Weighted clusters for the spin-1/2 XXZ model on the diamond lattice, Δ = 2

Spins 1/2 sit on the infinite diamond lattice. Its 3D cell has two sites (A1, A2), and A2(1,0,0) is A2 shifted by (1,0,0) cells. Each cell's four bonds are equivalent, with J = 1: A1–A2, A1–A2(1,0,0), A1–A2(0,1,0), A1–A2(0,0,−1).
H = Σ J (SˣᵢSˣⱼ + SʸᵢSʸⱼ + Δ SᶻᵢSᶻⱼ) counts each bond once, with Δ = 2 and ħ = 1. Bound the ground-state energy per site, e.

Bounds are rounded outwards (lower ones down, upper ones up). Unless stated otherwise, gaps and percentages come from the printed numbers.

Let t be the mean of ⟨SˣSˣ + SʸSʸ⟩ over the bonds and z that of ⟨SᶻSᶻ⟩ over the bonds. Then e = 2t + 4z. One bond splits by its total Sᶻ, with levels −1, 0, 0.5. Term by term, e ≥ −2 × 1 = −2.0000.

Any state bounds e from above. These repeat a unit along the given cell vectors, perhaps with commuting or disjoint gates on top, so that interval arithmetic can evaluate them on the infinite lattice.
optimized unit | repeated by | e ≤
two unentangled spins | (1,0,0) (0,1,0) (0,0,1) | −1 + 10⁻⁶
two spins with 4 commuting gates exp(−iθSᶻSᶻ), one a bond, in local axes | (1,0,0) (0,1,0) (0,0,1) | −1.0790
one 16-site cluster | (2,0,0) (1,0,2) (1,−2,0) | −1.0512
one 14-site cluster joined by three 4-site and one 2-site gate | (2,−1,0) (1,0,2) (0,2,1) | −1.0783

For Anderson's cluster bound, spread one cell's total couplings, 4 for t and 8 for z, over the matching terms in a cluster, to make an operator W. Averaged over its symmetry copies, ⟨W⟩ = 2e in the ground state, so e ≥ λ/2 for its lowest eigenvalue λ. The weights can be tuned, and other terms added with weights that cancel over equivalent places, since neither changes that average. These are six of 24 clusters tried with tuned weights, each the best trade-off of bound and simplicity in its size range, except IV, picked as a weaker contrast:
I, A1 with its four neighbours: A1, A2, A2(1,0,0), A2(0,1,0), A2(0,0,−1)
II, a bond with its six neighbours: A1, A2, A1(−1,0,0), A1(0,−1,0), A1(0,0,1), A2(1,0,0), A2(0,1,0), A2(0,0,−1)
III, A1 with three of its four neighbours and six further sites: A1, A2(1,0,0), A2(0,1,0), A2(0,0,−1), A1(1,−1,0), A1(−1,1,0), A1(1,0,1), A1(−1,0,−1), A1(0,1,1), A1(0,−1,−1)
IV, A1 with three of its four neighbours and six further sites: A1, A2(1,0,0), A2(0,1,0), A2(0,0,−1), A1(1,0,0), A1(0,1,0), A1(0,0,−1), A2(1,1,0), A2(1,0,−1), A2(0,1,−1)
V, A1 with its four neighbours and six further sites: A1, A2, A2(1,0,0), A2(0,1,0), A2(0,0,−1), A1(−1,0,0), A1(0,−1,0), A1(0,0,1), A1(1,0,0), A1(0,1,0), A1(0,0,−1)
VI, A1 with its four neighbours and nine further sites: A1, A2, A2(1,0,0), A2(0,1,0), A2(0,0,−1), A1(1,0,0), A1(0,1,0), A1(0,0,−1), A1(1,−1,0), A1(−1,1,0), A1(1,0,1), A1(−1,0,−1), A1(0,1,1), A1(0,−1,−1)

The table has certified lower bounds on e, with the number of free weights in brackets. The gap is from a row's best bound to the best trial state's energy, relative to that energy's magnitude, 1.0790.
cluster | sites | bonds | equal weights | tuned weights | added pair terms | added four-site terms | gap | seconds
I | 5 | 4 | −1.1514 | none free | none free | none free | 6.7% | <0.1
II | 8 | 7 | −1.1464 | −1.1104 (2) | −1.1043 (4) | −1.1043 (12) | 2.3% | 0.5
III | 10 | 9 | −1.1890 | −1.1373 (2) | −1.1267 (8) | −1.1258 (57) | 4.3% | 3
IV | 10 | 12 | −1.1595 | none free | −1.1269 (2) | −1.1262 (12) | 4.4% | 2
V | 11 | 10 | −1.2182 | −1.1032 (6) | −1.0877 (20) | not run | 0.81% | 2
VI | 14 | 13 | −1.1397 | −1.0898 (6) | −1.0831 (28) | not run | 0.38% | 13
On VI, tuned weights close 82% of the gap from −1.1397 and added pair terms 11%. The 8 sites of II beat the 10 of IV by 0.0219.

Number the sites of VI from 1 to 14. Each row's terms share its weight evenly.
for | terms | equal weight | mean in a ground state of that W | tuned weight
t | 1–2 | 4/13 | −0.183 | 0.7
t | 1–3, 1–4, 1–5 | 12/13 | −0.074 | 1.4
t | 3–6, 4–7, 5–8 | 12/13 | −0.147 | 0.6
t | 3–9, 3–11, 4–10, 4–13, 5–12, 5–14 | 24/13 | −0.147 | 1.3
z | 1–2 | 8/13 | −0.241 | 0.2
z | 1–3, 1–4, 1–5 | 24/13 | −0.197 | 7.4
z | 3–6, 4–7, 5–8 | 24/13 | −0.223 | 0.1
z | 3–9, 3–11, 4–10, 4–13, 5–12, 5–14 | 48/13 | −0.223 | 0.3
Equal weights let t be −0.183 on 1–2 but −0.074 on the equivalent 1–3. Tuning gives these two terms the weights 0.70 and 0.47, and both means become −0.096 in a mixture of the tuned W's lowest states. For total Sᶻ = 1, 2, 3, 4, 5, W's lowest levels are −2.1769, −2.1783, −2.1800, −2.0670, −1.9536, and no other sector goes below the least of them. With these rounded weights, interval Cholesky factorization proves W ≥ −2.1800, so e ≥ −1.0900. The table's −1.0898 comes from a separate certificate, with the weights tuned to seven decimals.

That optimum still tells apart operators that the lattice makes equivalent. Added terms equalize the sets (a), (b) and (c) in turn, each the best of up to four tried, using 16 of the 22 further free weights.
set | added terms | mean just before its turn | weight
(a) | Sᶻ₁Sᶻ₆, Sᶻ₁Sᶻ₇, Sᶻ₁Sᶻ₈ | 0.215 | −0.116
(a) | Sᶻ₁Sᶻ₉, Sᶻ₁Sᶻ₁₁, Sᶻ₁Sᶻ₁₃, Sᶻ₁Sᶻ₁₀, Sᶻ₁Sᶻ₁₂, Sᶻ₁Sᶻ₁₄ | 0.215 | −0.359
(a) | Sᶻ₂Sᶻ₃, Sᶻ₂Sᶻ₄, Sᶻ₂Sᶻ₅ | 0.216 | −0.128
(a) | Sᶻ₃Sᶻ₄, Sᶻ₃Sᶻ₅, Sᶻ₄Sᶻ₅ | 0.215 | −1.731
(a) | Sᶻ₆Sᶻ₇, Sᶻ₆Sᶻ₈, Sᶻ₇Sᶻ₈ | 0.230 | 0.126
(a) | Sᶻ₆Sᶻ₁₁, Sᶻ₇Sᶻ₁₃, Sᶻ₆Sᶻ₉, Sᶻ₇Sᶻ₁₀, Sᶻ₈Sᶻ₁₂, Sᶻ₈Sᶻ₁₄ | 0.227 | 1.383
(a) | Sᶻ₉Sᶻ₁₁, Sᶻ₁₀Sᶻ₁₃, Sᶻ₁₂Sᶻ₁₄ | 0.227 | 0.775
(a) | Sᶻ₁₀Sᶻ₁₂, Sᶻ₁₁Sᶻ₁₃, Sᶻ₉Sᶻ₁₄ | 0.230 | 0.05
(b) | SˣSˣ + SʸSʸ on 1–6, 1–7, 1–8 | 0.015 | −0.01
(b) | SˣSˣ + SʸSʸ on 1–9, 1–10, 1–11, 1–12, 1–13, 1–14 | 0.015 | −0.139
(b) | SˣSˣ + SʸSʸ on 2–3, 2–4, 2–5 | 0.023 | 0.201
(b) | SˣSˣ + SʸSʸ on 3–4, 3–5, 4–5 | 0.012 | −0.331
(b) | SˣSˣ + SʸSʸ on 6–7, 6–8, 7–8 | 0.023 | 0
(b) | SˣSˣ + SʸSʸ on 6–9, 6–11, 7–10, 7–13, 8–12, 8–14 | 0.031 | 0.185
(b) | SˣSˣ + SʸSʸ on 9–11, 10–13, 12–14 | 0.031 | 0.094
(b) | SˣSˣ + SʸSʸ on 9–14, 10–12, 11–13 | 0.022 | 0
(c) | Sᶻ₂Sᶻ₉, Sᶻ₂Sᶻ₁₀, Sᶻ₂Sᶻ₁₁, Sᶻ₂Sᶻ₁₂, Sᶻ₂Sᶻ₁₃, Sᶻ₂Sᶻ₁₄ | −0.229 | −0.435
(c) | Sᶻ₄Sᶻ₆, Sᶻ₅Sᶻ₆, Sᶻ₃Sᶻ₇, Sᶻ₅Sᶻ₇, Sᶻ₃Sᶻ₈, Sᶻ₄Sᶻ₈ | −0.222 | 0.242
(c) | Sᶻ₅Sᶻ₉, Sᶻ₅Sᶻ₁₀, Sᶻ₄Sᶻ₁₁, Sᶻ₄Sᶻ₁₂, Sᶻ₃Sᶻ₁₃, Sᶻ₃Sᶻ₁₄ | −0.222 | 0.193
The eight earlier weights are now 0.319, 1.421, 0.777, 1.483, 0.304, 3.445, 1.287, 2.964. With this rounding, W ≥ −2.1666, so e ≥ −1.0833, a gain of 0.0067. With unrounded weights, the three steps bring 54%, 39% and 7% of the gain. The table's −1.0831 comes from a separate certificate, with all 28 free weights tuned to seven decimals.

The best lower bound is the table's entry for VI with added pair terms, whose certificate isn't printed. So −1.0831 ≤ e ≤ −1.0790, which is 0.0790 to 0.0831 below the unentangled state's −1. Quantum Monte Carlo on 1024 sites at temperature 1/40 gives an uncertified −1.0815 ± 0.0002.
uncertified mean | optimum of cluster VI | best trial state | difference × coefficient in e
t | −0.0832 | −0.0752 | 0.0160
z | −0.2292 | −0.2322 | −0.0120
The last column adds up to 0.0040, which differs from cluster VI's gap of 0.0041 owing to rounding.

Retuning cluster V, without added terms, at other values of Δ gives these bounds, beside its uncertified means:
Δ | e ≥ | t | z
0.5 | −0.6432 | −0.29 | −0.07
1 | −0.7342 | −0.24 | −0.12
1.5 | −0.8950 | −0.16 | −0.19
2.5 | −1.3299 | −0.09 | −0.23
3 | −1.5650 | −0.07 | −0.24
4 | −2.0472 | −0.05 | −0.24
Used as a trial state at another Δ, the original ground state has energy e + (2z)(Δ − 2), which can't be below that row's bound. Since e ≤ −1.0790, Δ = 4 gives z ≥ (−2.0472 + 1.0790)/4 ≥ −0.243 and Δ = 1.5 gives z ≤ (−0.8950 + 1.0790)/(−1) ≤ −0.184.